Rabi-coupled bosons on the breathing kagome lattice at filling 1

Each site of the infinite breathing kagome lattice (up and down triangles share corners) holds any number of bosons a and b, with n = n_a + n_b. A site has 2 up bonds and 2 down bonds.
H = −Σ_up K_ij − 2 Σ_down K_ij + Σ u_i, with K_ij = a_i†a_j + b_i†b_j + h.c. and u = 20n_a(n_a − 1) + 20n_b(n_b − 1) + 120n_a n_b − 2(a†b + b†a).
Bound e, the lowest energy per site at mean density ⟨n⟩ = 1.

Bounds and percentage ranges are rounded outwards (lower ends down, upper ends up). Gaps and other percentages come from the printed numbers.

Anderson's bound writes H as a sum of overlapping cluster Hamiltonians h, each at least its lowest level. A chemical potential handles the density: replacing u by v = u − 2n shifts e by −2. Each h conserves N = Σ n, so small N can be diagonalized (levels at or near the minimum are rounded down, to certified floors). For the tail of large N, h is bounded by a sum of one-site floors, since ±K_ij ≤ n_i + n_j, and minimizing over the composition, with a†b + b†a ≤ n, gives u ≥ 20n² − 22n.
An up bond has h = −K₁₂ + (1/6)(v₁ + v₂). On |b, b⟩, |a, b⟩, |a, a⟩, |b², 0⟩, |ab, 0⟩, |a², 0⟩ (symmetrized) it is [−2/3, −(1/3)√2, 0, −2, 0, 0; −(1/3)√2, −2/3, −(1/3)√2, 0, −2, 0; 0, −(1/3)√2, −2/3, 0, 0, −2; −2, 0, 0, 6, −(1/3)√2, 0; 0, −2, 0, −(1/3)√2, 58/3, −(1/3)√2; 0, 0, −2, 0, −(1/3)√2, 6]. For N = 0…2 the lowest levels are 0, −1.667, −1.7242. For whole n the floor is (10/3)n² − 5n ≥ 5n − 20/3 on each end, so h ≥ 5N − 40/3, which is at least 1.6666 from N = 3 on.
A down bond has 2 times the h of an up bond.
So e ≥ 2 − 1.7242 − 3.4484 ≥ −3.173.

Trial states bound e from above. The best Gutzwiller product of one-site states that was found has n = 1. On-site energy −2 and hopping 0 give e ≤ −2.000. Products of clusters of 2 sites, holding 1/6 of the up bonds and 1/3 of the down bonds, give −2.097. Those of 3 sites, holding all the down bonds, give −2.287. A pair gas starts from n = 1 everywhere, each site in its lowest state, with energy −2. Exciting a bond to the normalized first-order correction to its two sites costs Δ = 51.233, with matrix element τ = 1.8207 and 3.6415 on up and down bonds. Let ψ be the square root of a distribution that excites disjoint bonds with weight y² each, y = 0.035 and 0.07. As ψ ≥ 0 and no off-diagonal element of H is positive, other hops can be dropped, and a bond that is excited with probability w adds at most w(Δ − 2τ/y). The monomer–dimer recursion gives w ≥ 0.0011971 and 0.0048060. With 1 and 1 bonds per site that adds at most −0.31701, so e ≤ −2.317.

In the table, a cluster's bonds first have equal weights within a class, each with its share of its ends. Then each u, n and bond gets its own weight. The chemical potential is optimized for every entry. Sectors up to the listed N are certified one by one, on symmetric states, which hold the lowest level by Perron–Frobenius. A star is all the bonds at one site. A star's rim is the bonds among its tips. An asterisk means that the tail's floor is reached, so a higher N could do better. Gaps from the reweighted bounds to −2.317 are relative to T = 0.625, the size of the retained hopping energy in the pair gas.
clusters | sites | N ≤ | states in the largest sector | e ≥ (equal) | e ≥ (reweighted) | gap | seconds
bonds | 2, 2 | 18 | 670 | −3.173 | −3.173 | 137% | 0.7
pairs of adjacent bonds of one class | 3, 3 | 6 | 246 | −2.801 | −2.727 | 66% | 0.4
triangles | 3, 3 | 6 | 93 | −2.681 | −2.681 | 58% | 0.08
stars | 5 | 14 | 225302 | −2.534 | −2.441 | 20% | 430
stars with their rims | 5 | 11 | 48152 | −2.534 | −2.433* | 19% | 64

For the stars with their rims, leaving the weights of n, of u or of the bonds unoptimized gives −2.487, −2.517 or −2.530. With all weights free, also making equivalent sites agree on every P(n) up to n = 4 gives −2.423. Thus −2.423 ≤ e ≤ −2.317, and the Gutzwiller bound is too high by 50% to 68% of T.

With the hopping scaled by s, using reweighted triangles:
s | e ≥ | Gutzwiller e ≤
1/4 | −2.038 | −2.000
1/2 | −2.158 | −2.000
3/4 | −2.369 | −2.000
5/4 | −3.105 | −2.000
3/2 | −3.652 | −2.000
2 | −5.129 | −2.486
As e is concave in s, the true hopping energy at s = 1 is at least (−3.652 + 2.317)/0.5 = −2.67 and at most (−2.317 + 2.038)/0.75 = −0.372.